An acceptor in a spherical valence band

The Luttinger parameters are γ₁ = 1 and γ₂ = γ₃ = 0.1. With spin-3/2 matrices J, in effective atomic units, H = 0.625p² − 0.1(p·J)² − 1/r. Enclose E, the second level with total angular momentum F = 7/2 and even parity, in the 3D continuum.

Bounds are rounded outwards (lower ones down, upper ones up), and each ε up to which W ≥ 0 is proved is rounded down. Gaps and percentages come from the printed numbers.

The bands' inverse masses are 0.8 and 1.2. The kinetic energy is ½p·Gp for a 12×12 matrix G, whose symmetric choice has eigenvalues 0.6 (×4), 1.1 (×6) and 1.5 (×2). The momenta commute, so 0.2iε_abc J_c can be added to G_ab for free, which makes them 0.8 (×10) and 2 (×2).

The kinetic energy is at least 0.4p², and the sector's second Coulomb level has n = 4, so E ≥ −1/(2·0.8·4²) ≥ −0.03907.

To prove E ≥ ε, show that H − ε has at most one negative eigenvalue. For a share t of the kinetic energy, write H − ε = [t(p² + λ²)/2 − 1/r] + W. The bracket is diagonal in the Sturmians, which are Coulomb functions with the common exponent λ and ⟨1/r⟩ = 1. Its entries are tλn − 1, with n = radial nodes + ℓ + 1, so only the first few are negative. W is a sum of squares ‖Xψ‖². Projecting each Xψ on a few Sturmians can only lower it, and leaves a finite matrix (Bazley–Fox).

Take t = 0.79, λ = 0.29 and ε = −0.03322, so that W = ½p·(G − 0.79)p + 0.0000005. Drop the last term, which is positive. Let c₁ to c₈ be ψ's coefficients on (nℓ) = 3d, 4d, 5d, 5g, 6d, 6g, 7d, 7g. The bracket is nonnegative on all others, and on these it gives
  −0.3127c₁² − 0.0836c₂² + 0.1455c₃² + 0.1455c₄² + 0.3746c₅² + 0.3746c₆² + 0.6037c₇² + 0.6037c₈².
Projected on n ≤ 6, the term in p·(G − t)p adds
  0.1153(c₁ + 0.3846c₂ − 0.06321c₃ + 0.9208c₄ − 0.1239c₅ + 0.3494c₆ − 0.06194c₇ + 0.1366c₈)²
  + 0.1277(c₂ + 0.4030c₃ − 0.04819c₄ − 0.3221c₅ + 0.9086c₆ − 0.1610c₇ + 0.3551c₈)²
  + 0.1168(c₃ − 0.1196c₄ + 0.01302c₅ − 0.002411c₆ − 0.3996c₇ + 0.8811c₈)²
  + 0.01079(c₄ + 0.2080c₆ − 0.04613c₈)²
  + 0.003705(c₅ − 0.1852c₆ + (2/3)c₇ − 0.4344c₈)²
  + 0.008052(c₆ + (√22/11)c₈)²
  + 0.001450(c₇)²
  + 0.006389(c₈)².
The sum has the diagonal −0.197, 0.0612, 0.284, 0.256, 0.393, 0.503, 0.629, 0.721. Eliminating c₈ down to c₁ gives the pivots 0.721, 0.626, 0.499, 0.389, 0.254, 0.255, 0.015, −0.276. With only one negative pivot, E ≥ −0.03322.

Now every square is projected on n ≤ N + 1. The upper bound is Rayleigh–Ritz's on n ≤ N, with its own λ, and both are checked in interval arithmetic.
N | functions | λ | t | lower | upper | gap/binding | seconds, given λ
4 | 2 | 0.3 | 0.73 | −0.03289 | −0.0293 | 0.11 | 0.06
5 | 4 | 0.3 | 0.72 | −0.03247 | −0.0303 | 0.068 | 0.06
7 | 8 | 0.3 | 0.7 | −0.031954 | −0.031860 | 0.0029 | 0.07
9 | 12 | 0.4 | 0.39 | −0.0319004 | −0.0318878 | 4.0e-4 | 0.07
12 | 18 | 0.4 | 0.39 | −0.03189196 | −0.031891134 | 2.6e-5 | 0.07
16 | 26 | 0.5 | 0.25 | −0.031891224 | −0.0318911853 | 1.2e-6 | 0.07
22 | 38 | 0.6 | 0.17 | −0.0318911925 | −0.0318911909 | 5.0e-8 | 0.09
The binding energy obeys 0.0318911909 ≤ −E ≤ 0.0318911925, and relative gaps use its lower end. The earlier lower bounds fall short of the best upper one by 23% (heaviest mass) and 4.2% (the worked projection).

At N = 12 and λ = 0.4, a small t leaves more Sturmians with tλn < 1, and a large t makes W ≥ 0 fail sooner:
t | 1/(tλ) | W ≥ 0 is proved up to ε = | lower
0.04 | 62.5 | −0.00320 | none found
0.1 | 25.0 | −0.00800 | none found
0.2 | 12.5 | −0.01600 | −0.0318927
0.39 | 6.41 | −0.03120 | −0.03189196
0.59 | 4.24 | −0.04720 | −0.0473

The best Ritz function's moments (uncertified) are ⟨1/r⟩ ≈ 0.0638, ⟨r⟩ ≈ 20.3 and ⟨p²⟩ ≈ 0.0701. The weights of ℓ = 2 and 4 are 0.9341 and 0.0659.

Other levels, bounded the same way:
sector | level | lower | upper | level − E ≥ | ≤
F = 3/2, even | 1 | −0.518721 | −0.518710 | −0.486830 | −0.486818
F = 3/2, odd | 1 | −0.151201 | −0.151198 | −0.119310 | −0.119306
F = 5/2, odd | 1 | −0.125687 | −0.125683 | −0.093796 | −0.093791
F = 7/2, even | 1 | −0.055430 | −0.055429 | −0.023539 | −0.023537

Varying a factor on γ₂ and γ₃:
factor | binding at least | at most
0.3 | 0.030925 | 0.030926
0.6 | 0.031038 | 0.031040
0.9 | 0.031602 | 0.031604
1 | 0.031891 | 0.031892